Moment hierarchy for the Kitaev–Γ model on the honeycomb lattice, Γ = −0.3

Spins 1/2 with Pauli matrices σ = (X, Y, Z) sit on the infinite honeycomb lattice. Its 2D cell has two sites (A1, A2), and A2(−1,0) is A2 shifted by (−1,0) cells. Each cell's three bonds are equivalent, with K = 1: x-bond A1–A2; y-bond A1–A2(−1,0); z-bond A1–A2(0,−1).
H = Σ K σᵞᵢσᵞⱼ + Γ Σ (σᵅᵢσᵝⱼ + σᵝᵢσᵅⱼ) counts each bond once, with Γ = −0.3. Here γ is the bond's own axis, and α and β are the other two. Bound the ground-state energy per site, e.

Bounds and proved ranges are rounded outwards (lower ends down, upper ends up). Gaps and percentages come from the printed numbers.

Let k be the mean of ⟨σᵞσᵞ⟩ over the bonds and g that of ⟨σᵅσᵝ + σᵝσᵅ⟩ over the bonds. Then e = 1.5 k − 0.45 g. A symmetry that permutes the bonds' axes permutes X, Y and Z with them, by a rotation that includes time reversal if the permutation is odd. Squares give a first bound. Products are symmetrized, so that anticommuting strings cancel, and a string outside H is bounded by ±1.
Call A1 site 0 and A2, A2(−1,0), A2(0,−1) sites 1 to 3, with T₁ = X₀X₁+Y₀Y₂+Z₀Z₃ and T₂ = X₀Z₂+X₀Y₃+Y₀Z₁+Y₀X₃+Z₀Y₁+Z₀X₂. For V = 2.21 + T₁ − 0.21 T₂,
  0 ≤ V² = 4.8841 + 4.42 T₁ − 0.9282 T₂ + T₁² − 0.42 T₁T₂ + 0.0441 T₂².
On average T₁ = 3k, T₂ = 3g, T₁² = 3, T₁T₂ ≥ −6 + 3g and T₂² ≤ 12 + 6k, so 13.5246 k − 4.0446 g ≥ −10.9333.
Multiplying by 0.1109 gives e ≥ −1.21251 + R, with the remainder R = 0.00013 k − 0.00146 g (rounded away from zero). Since k ≥ −1 and g ≤ 2, R ≥ −0.00305. So e ≥ −1.2156.

Any state bounds e from above. These repeat a unit along the given cell vectors, perhaps with commuting or disjoint gates on top, so that interval arithmetic can evaluate them on the infinite lattice.
optimized unit | repeated by | e ≤
six unentangled spins | (1,0) (1,−3) | −0.6909
six spins with 9 commuting gates exp(−iθSᶻSᶻ), one a bond, in local axes | (1,0) (1,−3) | −0.7919
one 16-site cluster | (2,0) (2,−4) | −0.8018
one 16-site cluster joined by four 4-site gates | (2,0) (2,−4) | −0.8200

The matrix ⟨P†Q⟩ over any list of operators is positive semidefinite in every state. A ground state averaged over symmetries keeps its energy, so entries can be equated under translations and 12 point operations, and many vanish or coincide by spin symmetries and time reversal. Optimizing over the remaining entries, or moments, is a semidefinite program, whose dual certificate is verified in interval arithmetic. The list is centred on A1, with 1 included, and reach is the sum of an operator's sites' distances from the centre, in bonds. For example, with A1, A2, A2(−1,0), A2(0,−1) as sites 0 to 3, the matrix's real part includes
P \ Q | X₀ | X₁ | Y₃ | iZ₀Y₂ | iZ₀Z₁
X₀ | 1 | k | (1/2)g | k | (1/2)g
X₁ | k | 1 | ⟨X₁Y₃⟩ | 0 | (1/2)g
Y₃ | (1/2)g | ⟨X₁Y₃⟩ | 1 | 0 | 0
iZ₀Y₂ | k | 0 | 0 | 1 | ⟨X₁Y₃⟩
iZ₀Z₁ | (1/2)g | (1/2)g | 0 | ⟨X₁Y₃⟩ | 1

rung | operators added (how many) | moments | e ≥ | relative gap to −0.8200 | uncertified k, g | seconds
1 | X, Y, Z to reach 1 (12); H's own bond strings to reach 1 (9) | 4 | −1.0255 | 25% | −0.57, 0.37 | <0.1
2 | X, Y, Z to reach 6 (192); H's own bond strings to reach 7 (108) | 244 | −1.0255 | 25% | −0.57, 0.37 | 0.2
3 | other Pauli strings on bonds to reach 5 (126) | 349 | −0.9243 | 13% | −0.54, 0.26 | 0.4
4 | products of spins two steps apart to reach 2 (81) | 717 | −0.9032 | 10% | −0.55, 0.17 | 0.6
5 | three-spin products to reach 3 (243) | 1391 | −0.8874 | 8.2% | −0.52, 0.24 | 2
6 | X, Y, Z to reach 8 (327); H's own bond strings to reach 11 (243); other Pauli strings on bonds to reach 11 (486); products of spins two steps apart to reach 6 (486); three-spin products to reach 5 (324) | 5509 | −0.8747 | 6.7% | −0.51, 0.23 | 71
Three-spin products live on connected triples.

Starting from rung 5's −0.8874, each group of operators is either dropped or extended by one shell, and the extensions' gains were used to choose rung 6:
operators | e ≥ if dropped | next reach (how many) | moments | e ≥ if extended
X, Y, Z | −0.8929 | 7 (255) | 1658 | −0.8873
H's own bond strings | −0.8896 | 9 (171) | 1595 | −0.8861
other Pauli strings on bonds | −0.8939 | 7 (216) | 1607 | −0.8867
products of spins two steps apart | −0.8924 | 4 (243) | 1995 | −0.8784
three-spin products | −0.9032 | 5 (324) | 1954 | −0.8868
Dropping three-spin products costs most, 0.0158 or 23% of that rung's gap. Of the extensions that were run, that of products of spins two steps apart gains most, 0.009 or 13% of that rung's gap. Adding other Pauli strings on bonds gained 0.1012 at first, but only 0.0065 of that is lost by dropping them now.

Rung 6 raises the −1.2156 worked out above to −0.8747, with a separate certificate that isn't printed. So −0.8747 ≤ e ≤ −0.8200, which is 0.1291 to 0.1838 below the unentangled state's −0.6909. Diagonalizing 16 sites with periods (2,0) (2,−4) gives an uncertified −0.8504. Minimizing and maximizing a mean under rung 5 and e ≤ −0.8200 bounds it too.
symmetry-averaged mean | rung 6, uncertified | best trial state | proved range
k | −0.513 | −0.479 | −0.542 to −0.407
g | 0.234 | 0.227 | 0.016 to 0.466

At other values of Γ, rung 5 and a state with commuting gates, its repeating unit and angles chosen afresh for each row, give these bounds, beside the rung's uncertified means:
Γ | e ≥ | e ≤ | relative gap | k | g
−0.9 | −1.2529 | −1.2172 | 2.9% | −0.31 | 0.58
−0.7 | −1.0991 | −1.0439 | 5.3% | −0.41 | 0.47
−0.5 | −0.9744 | −0.8935 | 9.1% | −0.47 | 0.35
−0.1 | −0.8277 | −0.7437 | 11% | −0.54 | 0.15
0.1 | −0.8293 | −0.7425 | 12% | −0.53 | −0.19
0.5 | −1.0536 | −1.0305 | 2.2% | −0.45 | −0.50